Exactly solvable pieces for the spin-1 Heisenberg model on a bond-depleted triangular lattice, J = (1/4, 1, −2/3, 1/2)

Spins 1 sit on an infinite triangular lattice with 1/3 of its bonds removed. Its 2D cell has four sites (A1, A2, B1, B2), and A2(−1,0) is A2 shifted by (−1,0) cells. Each cell's eight bonds form four symmetry classes:
class 1, J₁ = 1/4: A1–B1, A1–B2, A2–B1, A2–B2 (making squares)
class 2, J₂ = 1: A1–A2(−1,0), A1–A2(0,−1) (making chains)
class 3, J₃ = −2/3: B1–B2 (making dimers)
class 4, J₄ = 1/2: B1–B2(−1,1) (making dimers)
H = Σ J Sᵢ·Sⱼ counts each bond once, with ħ = 1. Bound the ground-state energy per site, e.

Decimal bounds are rounded outwards (lower ones down, upper ones up). Gaps and percentages come from the printed numbers.

Let cₖ be the mean of ⟨S·S⟩ over class k. The classes have 1, 1/2, 1/4 and 1/4 bonds per site, so e = (1/4)c₁ + (1/2)c₂ − (1/6)c₃ + (1/8)c₄. An operator inequality on a small piece, averaged over its symmetry copies, constrains c₁, c₂, c₃ and c₄ in any state. Minimizing e under such constraints gives a lower bound. A piece's sites are numbered as listed, and a sum of spins shares its letter with its quantum number.

Single bonds allow −2 ≤ c₁, c₂, c₃, c₄ ≤ 1, so e ≥ −23/12, with the optimum c = (−2, −2, 1, −2).

Stars.
(a) On the two-arm star {A1, A2(−1,0), A2(0,−1)}, K = S₂+S₃ and T = S₁+K give S₁·K = (1/2)T(T+1) − (1/2)K(K+1) − 1, with minimum −3 at (K, T) = (2, 1) (next −2 at (1, 0), then −1 at (1, 1) and (2, 2)). Its two bonds of class 2 give 2c₂ ≥ −3, which the last optimum's −4 violates.
(b) The two-arm star {B1, A1, B2(−1,1)} has the levels of (a). Its bonds 1–2 (class 1) and 1–3 (class 4) give c₁ + c₄ ≥ −3, which the last optimum's −4 violates.
(c) On the three-arm star {A1, B1, A2(−1,0), A2(0,−1)}, K = S₂+S₃+S₄ and T = S₁+K give S₁·K = (1/2)T(T+1) − (1/2)K(K+1) − 1, with minimum −4 at (K, T) = (3, 2) (next −3 at (2, 1), then −2 at (1, 0)). Its bonds 1–2 (class 1) and 1–3, 1–4 (class 2) give c₁ + 2c₂ ≥ −4, which the last optimum's −6 violates.
By c₃ ≤ 1, (a), (b) and (c), e = (1/6)(−c₃) + (1/8)(2c₂) + (1/8)(c₁ + c₄) + (1/8)(c₁ + 2c₂) ≥ −1/6 − 3/8 − 3/8 − 1/2 = −17/12, now at c = (−1, −3/2, 1, −2).

Simplices gain nothing, as c = (−1, −3/2, 1, −2) still satisfies the one inequality kept for these pieces: 2c₁ + c₃ ≥ −3, from equal weights on the triangle {A2, B1, B2}.

Complete multipartite pieces.
(d) On the square {A1, A2, B1, B2} (opposite corners first), K = S₁+S₂, L = S₃+S₄ and T = K+L give K·L = (1/2)T(T+1) − (1/2)L(L+1) − (1/2)K(K+1), with minimum −6 at (K, L, T) = (2, 2, 0) (next −5 at (2, 2, 1)). Its four bonds of class 1 give 4c₁ ≥ −6, which the last optimum's −4 satisfies.
They gain nothing, as c = (−1, −3/2, 1, −2) still satisfies the one inequality kept for these pieces.

Pieces with weighted inner bonds gain nothing, as c = (−1, −3/2, 1, −2) still satisfies all 32 inequalities kept for these pieces, which aren't listed here.

Trial states give upper bounds.
Point the spins in a plane, with A1 at 0°, A2 at 0°, B1 at 165°, B2 at 195°, and turn them by 150° and 210° per cell along the two axes. Then c₁ = cos 165°, c₂ = cos 150°, c₃ = cos 30° and c₄ = cos 90°, so e ≤ −0.8188.
Put B1 and B2 down and A1 and A2 up, reversing with each step along the first or second axis. Then 4 of 4, 2 of 2, 0 of 1 and 0 of 1 bonds are antiparallel, so c = (−1, −1, 1, 1) and e ≤ −19/24 < −0.7916.
On each antiparallel bond, with i up and j down, now apply exp(−2iθ SˣᵢSʸⱼ), and write s = sin θ, u = cos θ. These gates commute, and a partner of spin S shortens a site's mean spin by u^(2S). Summing 2S over a site's partners gives m = 8 (A1, A2) and 4 (B1, B2). With g = uᵐ⁻¹, a gated bond's ⟨S·S⟩ is multiplied by gᵢgⱼ + s(gᵢ + gⱼ), and any other's by u^(2S) for each partner that its ends don't share:
  c₁ = −u¹⁰ − su³ − su⁷
  c₂ = −u¹⁴ − 2su⁷
  c₃ = 1
  c₄ = u⁸
At s = 0.16, c ≈ (−1.1784, −1.1262, 1, 0.9015) and e ≤ −0.9116.
Or isolate the bond {A1, A2(−1,0)} and the bond {B1, B2(−1,1)}, repeated in every cell. Rotation-averaged ground states make all other bonds vanish. So e ≤ (−2 − 1)/4 = −3/4 = −0.75.

Each row keeps the pieces above it, except in the last column. Gaps run from the exact fractions above to the −0.9116 of the gated state, relative to its magnitude.
pieces added | inequalities kept for these pieces (the strongest for each left side) | e ≥ | gap | e ≥ from these and single bonds
single bonds | 8 | −1.9167 | 110% | −1.9167
stars | 12 | −1.4167 | 55% | −1.4167
simplices | 1 | −1.4167 | 55% | −1.9167
complete multipartite pieces | 1 | −1.4167 | 55% | −1.7917
pieces with weighted inner bonds | 32 | −1.4167 | 55% | −1.5417
The last column also rests on:
  4c₁ + 4c₂ + c₃ ≥ −9, from weights 2 (1–2, 1–3, 1–4, 1–5) and 1 (4–5) on the 5-site piece {A1, A2(−1,0), A2(0,−1), B1, B2}
  for complete multipartite pieces, e = (1/2)c₂ + (1/6)(−c₃) + (1/8)c₄ + (1/16)(4c₁) ≥ −1 − 1/6 − 1/4 − 3/8 = −43/24
  for pieces with weighted inner bonds, e = (1/4)c₂ + (11/48)(−c₃) + (1/8)c₄ + (1/16)(4c₁ + 4c₂ + c₃) ≥ −1/2 − 11/48 − 1/4 − 9/16 = −37/24
Of the inequalities kept in all rows together, 40 aren't printed above, as no bound in the table needs them.

So −1.4167 ≤ e ≤ −0.9116. The gated state leaves slack 0 in c₃ ≤ 1, 0.7476 in (a), 2.7231 in (b) and 0.5692 in (c). Multiplied by 1/6, 1/8, 1/8 and 1/8, that is 0%, 19%, 67% and 14% of the gap of 0.5051. With e ≤ −0.9116, single bonds and the lettered inequalities force c₁ ≥ −1.500; −1.500 ≤ c₂ ≤ −0.364.

Varying J₁ alone also uses:
  2c₁ + c₄ ≥ −4, from equal weights on the three-arm star {B1, A1, A2, B2(−1,1)}
  2c₁ + 2c₂ ≥ −5, from equal weights on the four-arm star {A1, B1, B2, A2(−1,0), A2(0,−1)}
The bound is then a broken line:
J₁ | optimal c | e ≥
0 to 3/4 | (−1, −3/2, 1, −2) | −7/6 − J₁
3/4 to 2 | (−3/2, −1, 1, −1) | −19/24 − (3/2)J₁